The order of the low levels of Li₂He₂⁸⁺ (line, R = 1 bohr)

Two electrons move in the continuum around fixed nuclei: Li(1), Li(2), He(1) and He(2) lie on a line in that order, with spacing R, where R = 1. In atomic units Ĥ = h₁ + h₂ + 1/r₁₂, with h = −∇²/2 − 3/r_Li(1) − 3/r_Li(2) − 2/r_He(1) − 2/r_He(2). Energies omit the nuclear repulsion, 4/1 + 6/1 + 9/1 + 2·6/2 + 6/3 = 27. The point group is C∞v, of whose rotations about the z axis only multiples of 45° are used to sort the states. Levels are numbered 1¹Σ⁺, 2¹Σ⁺, … in each sector. How much of their order can be proved?

Bounds are rounded outwards (lower ones down, upper ones up). Gaps come from the printed numbers.

The states of h below −2.42 are counted by the eigenvalues above 1 of its Birman–Schwinger kernel. Expanding that in 2024 Sturmians, with a bound on the rest, shows that eigenvalue number 27 is at most 0.974, so there are only 26: 10×σ + 5×π + 2×δ + φ. Gaussian orbitals |i⟩ approximate those, and δ + 5×σ + 3×π more allow for correlation. Bounds on their residuals prove h ≥ Σ eᵢ|i⟩⟨i| − 2.42(1 − P), where P projects on all 39. These are the main ones used below, with their radius about the centre of charge, their mean inverse distance from each kind of centre (which shows where they sit) and their e:

orbital | √⟨r²⟩ | ⟨1/r_Li(1)⟩ | ⟨1/r_Li(2)⟩ | ⟨1/r_He(1)⟩ | ⟨1/r_He(2)⟩ | e
1σ | 0.767 | 1.35 | 2.72 | 0.97 | 0.48 | −10.725
2σ | 1.20 | 2.34 | 1.25 | 1.05 | 0.51 | −8.779
3σ | 1.20 | 0.94 | 1.25 | 1.78 | 1.15 | −7.587
1π | 1.18 | 0.81 | 1.12 | 0.82 | 0.49 | −5.713
4σ | 1.6 | 0.53 | 0.83 | 1.22 | 1.88 | −5.617

Without repulsion a configuration has its bare energy, the sum of its e. A state with an electron outside P is only known to lie above −10.725 − 2.42 = −13.145, a ceiling on every bound from these orbitals. Bazley's projection restores part of the repulsion: by Cauchy–Schwarz, 1/r₁₂ is at least the operator that is (Q r₁₂ Q)⁻¹ on a set Q of configurations and 0 elsewhere, so that replacement lowers every level. Here Q holds all 1521 products, and the true Ĥ in the same space gives upper bounds (46 s). Each gap is relative to the level's distance below the one-electron ion at −10.719.

level | leading configuration (uncertified) | its bare energy | lower | upper | gap
1¹Σ⁺ | (1σ)² 96% | −10.725 − 10.725 = −21.450 | −19.990 | −19.887 | 1.1%
1³Σ⁺ | 1σ 2σ 98% | −10.725 − 8.779 = −19.504 | −18.649 | −18.623 | 0.33%
2¹Σ⁺ | 1σ 2σ 89% | −10.725 − 8.779 = −19.504 | −18.240 | −18.168 | 0.97%
2³Σ⁺ | 1σ 3σ 98% | −10.725 − 7.587 = −18.312 | −17.545 | −17.523 | 0.32%
3¹Σ⁺ | 1σ 3σ 79% | −10.725 − 7.587 = −18.312 | −17.331 | −17.237 | 1.4%
4¹Σ⁺ | (2σ)² 75% | −8.779 − 8.779 = −17.558 | −16.412 | −16.323 | 1.6%
3³Σ⁺ | 2σ 3σ 88% | −8.779 − 7.587 = −16.366 | −15.774 | −15.754 | 0.40%
4³Σ⁺ | 1σ 4σ 87% | −10.725 − 5.617 = −16.342 | −15.710 | −15.687 | 0.46%
5¹Σ⁺ | 1σ 4σ 88% | −10.725 − 5.617 = −16.342 | −15.589 | −15.516 | 1.5%
1³Π | 1σ 1π 98% | −10.725 − 5.713 = −16.438 | −15.574 | −15.551 | 0.48%
1¹Π | 1σ 1π 96% | −10.725 − 5.713 = −16.438 | −15.447 | −15.399 | 1.0%

The same calculation puts every other level at −15.289 or above, so exactly 5·1 + 1·2 + 4·3 + 1·6 = 25 states lie lower, counting each level's spin and spatial degeneracy. The proved order is 1¹Σ⁺ < 1³Σ⁺ < 2¹Σ⁺ < 2³Σ⁺ < 3¹Σ⁺ < 4¹Σ⁺ < 3³Σ⁺ < 4³Σ⁺ < {5¹Σ⁺, 1³Π} < 1¹Π, with overlapping enclosures in braces. Repulsion puts 5¹Σ⁺ below 1¹Π, although 1σ 4σ starts 0.096 above 1σ 1π.

Separate Temple–Lehmann bounds with correlated Gaussians narrow 1¹Σ⁺ to [−19.894396, −19.894039], 1³Σ⁺ to [−18.625671, −18.624899] and 1³Π to [−15.55560, −15.55306].

Where one configuration makes up at least half of both a triplet and a singlet of the same symmetry, the best of these enclosures test Hund's rule. The means are those of the pure configuration in each spin:

configuration | levels | ⟨r₁₂⟩ | ⟨1/r₁₂⟩ | singlet − triplet | lower level
1σ 2σ | 1³Σ⁺, 2¹Σ⁺ | 1.29, 0.906 | 0.893, 1.49 | [0.384899, 0.457671] | triplet
1σ 3σ | 2³Σ⁺, 3¹Σ⁺ | 1.46, 1.39 | 0.800, 1.13 | [0.192, 0.308] | triplet
1σ 4σ | 4³Σ⁺, 5¹Σ⁺ | 1.92, 1.90 | 0.645, 0.778 | [0.098, 0.194] | triplet
1σ 1π | 1³Π, 1¹Π | 1.28, 1.15 | 0.915, 1.13 | [0.10606, 0.15660] | triplet